Cutting an acyclic C₁₄H₁₆ non-Kekulé diradical into fragments: lower bounds in the Hubbard model

The molecule is C₁₄H₁₆, with the SMILES [CH2]C(=C)C(=C)C=C(C=C)C(=C)C([CH2])=C. Its 14 carbons, numbered in that order, have one π orbital each, and the 13 bonds are 1–2–3, 4–5, 6–7–8–9, 10–11, 12–13, 2–4, 4–6, 7–10, 10–12 and 12–14. The Hamiltonian is H = −t Σ hᵢⱼ + U Σ nᵢ↑nᵢ↓, where hᵢⱼ = Σσ (c†ᵢσ cⱼσ + h.c.) hops along a bond. Here t = 1 and U = 4, so energies are in units of t.

We bound E₀, the lowest energy of this finite lattice model with 14 π electrons, using interacting pieces of at most six atoms.

Bounds are rounded outwards (lower ones down, upper ones up, after a tiny safety margin that can shift even round values). Gaps and percentages come from the printed numbers.

From above, the best determinant found, which breaks spin symmetry with |n↑ − n↓| up to 0.89, gives −5.982 and a matrix-product state of bond dimension 200 gives E₀ ≤ −7.245, with a hopping energy of −12.2. For a lower bound, put xᵢ = nᵢ − 1 and qᵢ = xᵢ²/2. Since Σxᵢ = 0, the on-site terms equal 4Σqᵢ. If H is cut into pieces, E₀ is at least the sum of their lowest eigenvalues, each taken over all electron numbers N and spins S (Anderson's bound).

Start with the bonds. Each term is shared equally among those of the 13 pieces that contain it. Like pieces share a row.

piece | how many | N, S | energy ≥
−h₁₂ + 4q₁ + (4/3)q₂ | 6 | 2, 0 | −1.07037
−h₂₄ + (4/3)(q₂ + q₄) | 3 | 2, 0 | −1.44152
−h₄₆ + (4/3)q₄ + 2q₆ | 3 | 2, 0 | −1.33334
−h₈₉ + 2q₈ + 4q₉ | 1 | 2, 0 | −1.00001

So E₀ ≥ −6×1.07037 − 3×1.44152 − 3×1.33334 − 1.00001 = −15.74681. The pieces' ground states disagree: ⟨q₂⟩ is 0.111 in {1, 2} but 0.171 in {2, 4} (the symmetry-averaged trial state has 0.118). Moving a little of a term to the piece where it contributes the higher energy raises the sum.

The next table tunes the shares, then adds a free-electron piece that spans the whole graph (its minimum is −Σ|one-electron levels|), and then lets overlapping pieces trade terms Sᵢ·Sⱼ, xᵢxⱼ and longer hops that cancel in the sum. A piece that lies inside a larger one is dropped.

pieces | how many | atoms in each | equal | tuned | free piece | trades | gap/hopping energy | seconds
bonds | 13 | 2 | −15.747 | −15.530 | −12.277 | −12.277 | 41% | 1.8
stars (an atom and its neighbours) | 7 | 3–4 | −9.042 | −7.809 | −7.809 | −7.785 | 4.4% | 3.4
connected triples | 17 | 3 | −10.650 | −9.617 | −9.566 | −9.471 | 18% | 5.1
connected sets of four | 23 | 4 | −10.619 | −7.804 | −7.804 | −7.705 | 3.8% | 16
bonds with all their neighbours | 6 | 5–6 | −8.861 | −7.568 | −7.568 | −7.497 | 2.1% | 21

For the bonds with all their neighbours, the three steps remove 80%, 0% and 4% of the equal shares' gap.

Here is a whole certificate on the bonds with all their neighbours, with the shares from the column “tuned” rounded. One piece is left with no terms. A piece's slack is its mean in the trial state less its bound.

piece | copies | N, S | energy ≥ | slack
−(h₁₂ + h₂₃) − 0.7h₂₄ − 0.25h₄₅ − 0.2h₄₆ + 4(q₁ + q₃) + 4.05q₂ + 1.3q₄ + 0.85q₅ − 0.1q₆ | 1 | 6, 0 | −1.774 | 0.042
−0.3h₂₄ − 0.75h₄₅ − 0.8h₄₆ − 0.4h₆₇ − 0.05q₂ + 2.7q₄ + 3.15q₅ + 3.45q₆ + 0.05q₇ | 1 | 5, 1/2 | −1.349 | 0.108
−0.45h₆₇ − 0.9h₇₈ − 0.3h₇,₁₀ − h₈₉ + 0.6q₆ + 2.9q₇ + 4(q₈ + q₉) − 0.05q₁₀ | 1 | 5, 1/2 | −1.642 | 0.092
−0.15(h₆₇ + h₁₀,₁₂) − 0.1h₇₈ − 0.35h₇,₁₀ − 0.4h₁₀,₁₁ + 0.05q₆ + 1.2q₇ + 1.5q₁₀ + 1.75q₁₁ − 0.05q₁₂ | 1 | 5, 1/2 or 7, 1/2 | −0.669 | 0.056
−0.35h₇,₁₀ − 0.6h₁₀,₁₁ − 0.85h₁₀,₁₂ − (h₁₂,₁₃ + h₁₂,₁₄) − 0.15q₇ + 2.55q₁₀ + 2.25q₁₁ + 4.05q₁₂ + 4(q₁₃ + q₁₄) | 1 | 6, 0 | −2.150 | 0.040

So E₀ ≥ −1.774 − 1.349 − 1.642 − 0.669 − 2.150 = −7.584. The slacks add up to 0.338, which is this certificate's gap up to rounding, and 32% of that lies in the piece on {2, 4, 5, 6, 7}. The best entry in the table of all the cuts gives −7.497 ≤ E₀ ≤ −7.245.